Weighted cluster bounds for the attractive Hubbard model on the honeycomb lattice with second-neighbour bonds at n = 1

Spin-½ electrons move on an infinite two-dimensional lattice with sites A and B in each cell. Each cell's bonds, with the far end's cell offset in brackets, are of two types:
  α (first neighbours): A–B, B–A(1,0), B–A(0,1), with t = 1
  β (second neighbours): A–A(1,0), B–B(1,0), A–A(0,1), B–B(0,1), A–A(1,−1), B–B(1,−1), with t = −0.5
Each site has nine bonds.

  H = −Σ_bonds t T_ij + Σ_sites U d_i,

with T_ij = Σ_σ (c†_iσ c_jσ + h.c.), n_i = n_i↑ + n_i↓ and d_i = n_i↑ n_i↓. Here U = −4. There is n = 1 electron per site, and e is the ground-state energy per site. How well do clusters of 2 to 8 sites, and stars, bound e from below?

Bounds are rounded outwards (lower ones down, upper ones up), and levels are rounded down unless marked “about”. Unless stated otherwise, gaps and percentages come from the printed numbers.

Single bonds. Sharing each site's terms equally among its bonds writes H as a sum of two-site operators h.
  α, 3 per cell: h = −T_12 − (4/9)(d_1 + d_2). Its covalent and even ionic singlets form [[0, −2], [−2, −4/9]]. With N = 0 to 4 electrons the lowest levels are 0, −1, −2/9 − (2/9)√82 ≥ −2.2346, −13/9 and −8/9.
  β, 6 per cell: h = 0.5 T_12 − (4/9)(d_1 + d_2). Its covalent and even ionic singlets form [[0, 1], [1, −4/9]]. The levels are 0, −0.5, −2/9 − (1/9)√85 ≥ −1.2467, −17/18 and −8/9.
The minima add, so e ≥ [3 × (−2.2346) + 6 × (−1.2467)]/2 = −7.0920.

Stars. Give each site its own terms, with μ = −2, and half of each of its bonds. Its neighbours then enter through a single orbital 2, with hopping ½√(Σt²).
  Σt² = 3 × 1² + 6 × 0.5², so h = −√1.125 T_12 − 4 d_1 + 2 n_1, with lowest levels 0, 1 − 0.25√34 ≥ −0.4578, 1 − 0.5√22 ≥ −1.3453, 1 − 0.25√34 ≥ −0.4578 and 0 for N = 0 to 4.
So e ≥ [2 × (−1.3453) − 2 × 2]/2 = −3.3453.

Upper bounds come from trial states. Uncorrelated sites, filled at random so as to minimize just the on-site terms, have energy −2. A BCS state (on-site pair amplitudes up to 0.36) gives e ≤ −2.8120. Separate strips holding 13/18 of the bonds, in matrix-product states of bond dimension 50, give e ≤ −2.7236. A gap is the distance from a lower bound to −2.8120, relative to the energy −2 + 2.8120 = 0.8120 gained over the uncorrelated sites.

Anderson's clusters. Averaging a ground state over the lattice's symmetries keeps its energy and gives equivalent terms equal means. All sites are equivalent. So if a cluster operator h has the same total coefficient, for each type of term, as one cell of H − μ Σ n_i, then 2e − 2μ = ⟨h⟩, which is at least the lowest level λ of h over all sectors of particle number and Sᶻ. Each bound has its own best μ, and a cluster's means refer to a mixture of the lowest states of h with the right density. The table gives the lower bound on e when each total is shared equally, and when the shares are optimized. Sites are named by position, so B10 is site B of cell (1,0).
row | sites | shape | bonds | largest sector | equal weights | optimized | gap | seconds
(a) | A00 B00 A01 | triangle | 2α 1β | 9 | −4.8618 | −4.5944 | 220% | <0.1
(b) | A00 B00 A01 A10 | complete graph | 3α 3β | 36 | −3.5616 | −3.5616 | 92% | <0.1
(c) | A01 B01 A10 B10 A11 | four triangles | 4α 4β | 100 | −3.7496 | −3.6079 | 98% | 0.1
(d) | A00 B00 A01 B01 A10 | five triangles | 4α 4β | 100 | −3.7371 | −3.4853 | 83% | 0.2
(e) | B00 A01 B01 A10 B10 A11 | eight triangles | 6α 6β | 400 | −3.3773 | −3.3773 | 70% | 0.1
(f) | A01 B01 A02 B10 A11 B11 | eight triangles | 5α 6β | 400 | −3.5292 | −3.3839 | 70% | 0.3
(g) | A00 B00 A01 B01 A10 B10 A11 | eleven triangles | 7α 8β | 1225 | −3.4051 | −3.3099 | 61% | 1
(h) | A01 B01 A02 B02 B10 A11 B11 | ten triangles | 6α 8β | 1225 | −3.5539 | −3.3180 | 62% | 2
(i) | A01 B01 A02 B02 B10 A11 B11 A12 | 14 triangles | 8α 10β | 4900 | −3.4036 | −3.2568 | 55% | 8
(j) | A01 B01 A02 A10 B10 A11 B11 A20 | 13 triangles | 7α 10β | 4900 | −3.4975 | −3.2596 | 55% | 9
With equal weights (c), (d), (g), (h), (i) and (j) each lose to some smaller cluster. Optimized, (g) with 7 sites beats every equal-weight row.

Number the sites as listed, from 1. Row (a) has bonds α 12 23, β 13. Its optimized weights, at μ = −4.53, round to
  h = −3(T_12 + T_23)/2 + 3 T_13 − 8.21(d_1 + d_3)/2 + 0.21 d_2 + 8.39(n_1 + n_3)/2 + 0.67 n_2.
With 0, 1, 2, … electrons the lowest levels are about 0.00, 0.04, −0.128, −0.128, −0.129, 5.74, 10.12. The proved minimum gives e ≥ [−0.1292 − 4.53 × 2]/2 = −4.5946. A separate certificate, not shown, has less rounded coefficients, and its own minimum over all particle numbers gives −4.5944.

Row (d) has bonds α 12 23 25 34, β 13 15 24 35. Its optimized weights, at μ = −3.3, round to
  h = −1.76(T_12 + T_25)/2 − 0.97 T_23 − 0.27 T_34 + 2(T_13 + T_35)/2 + 0.78 T_15 + 0.22 T_24 − 2.92(d_1 + d_5)/2 − 2.03 d_2 − 3.22 d_3 + 0.17 d_4 + 2.69(n_1 + n_5)/2 + 1.68 n_2 + 2.35 n_3 − 0.12 n_4.
The levels are about 0.00, −0.19, −0.30, −0.31, −0.370, −0.367, −0.371, −0.360, −0.27, 2.78, 5.20. The proved minimum gives e ≥ [−0.3715 − 3.3 × 2]/2 ≥ −3.4858. A separate certificate with less rounded coefficients gives −3.4853.

Row (f) has bonds α 12 23 25 45 56, β 13 15 24 26 35 46. Its optimized weights, at μ = −3.07, round to
  h = −2.16(T_12 + T_23 + T_45 + T_56)/4 − 0.84 T_25 + 0.59(T_13 + T_46)/2 + 2.41(T_15 + T_24 + T_26 + T_35)/4 − 2.56(d_1 + d_3 + d_4 + d_6)/4 − 5.44(d_2 + d_5)/2 + 2.2(n_1 + n_3 + n_4 + n_6)/4 + 3.94(n_2 + n_5)/2.
The levels are about 0.00, −0.06, −0.52, −0.37, −0.615, −0.43, −0.628, −0.42, −0.593, −0.10, 0.18, 2.52, 4.28. The proved minimum gives e ≥ [−0.6278 − 3.07 × 2]/2 = −3.3839.

Row (g) has bonds α 12 23 25 34 47 56 67, β 13 15 24 26 35 37 46 57. In its certificate, at μ = −2.43, h is the sum over rows of the coefficient times the average of the operators.
operators | equal share | mean at equal shares (uncertified) | optimized coefficient, rounded
T_ij on α bonds, total −3:
  T_12 | 1/7 | 0.96 | −0.21
  T_23, T_25 | 2/7 | 0.58 | −1.21
  T_34, T_56 | 2/7 | 0.91 | −0.84
  T_47, T_67 | 2/7 | 0.70 | −0.74
T_ij on β bonds, total 3:
  T_13, T_15 | 1/4 | −0.87 | 0.37
  T_24, T_26 | 1/4 | −0.53 | 0.85
  T_35 | 1/8 | −0.26 | 0.59
  T_37, T_57 | 1/4 | −0.57 | 0.82
  T_46 | 1/8 | −0.36 | 0.37
d_i, total −8:
  d_1 | 1/7 | 0.41 | 0.12
  d_2 | 1/7 | 0.46 | −1.81
  d_3, d_5 | 2/7 | 0.38 | −3.33
  d_4, d_6 | 2/7 | 0.23 | −1.99
  d_7 | 1/7 | 0.36 | −0.99
n_i, total 4.86:
  n_1 | 1/7 | 1.13 | 0.03
  n_2 | 1/7 | 1.23 | 1.12
  n_3, n_5 | 2/7 | 1.08 | 2.06
  n_4, n_6 | 2/7 | 0.75 | 1.1
  n_7 | 1/7 | 0.99 | 0.55
The levels are about 0.00, −0.13, −0.86, −0.99, −1.67, −1.730, −1.759, −1.729, −1.761, −1.65, −1.67, −1.46, −1.27, 0.40, 1.72. The proved minimum gives e ≥ [−1.7614 − 2.43 × 2]/2 = −3.3107. A separate certificate with less rounded coefficients gives −3.3099. Equal weights let ⟨T_35⟩ exceed ⟨T_13⟩ by 0.61, and the optimum brings both to about −0.60.

Reweighting (g) gains 0.0952, or 16% of its gap at equal weights. By the unrounded bounds of separate runs, reweighting only T_ij gives 63% of that gain, only n_i gives 18% and only d_i gives 18%. Reweighting all but T_ij gives 18%, all but n_i gives 73% and all but d_i gives 78%.

The gap 0.4979 of (g) splits among the terms of H by the difference of their uncertified means:
term | coefficient per site | mean in the bound | in the best trial state | part of the gap
T_ij on α bonds | −1.5 | 0.6294 | 0.6359 | −0.010
T_ij on β bonds | 1.5 | −0.5995 | −0.2310 | 0.553
d_i | −4 | 0.3666 | 0.3779 | −0.045

Result: −3.2568 ≤ e ≤ −2.8120, a gap of 55%. The lower bound comes from row (i), by a separate certificate that is not shown.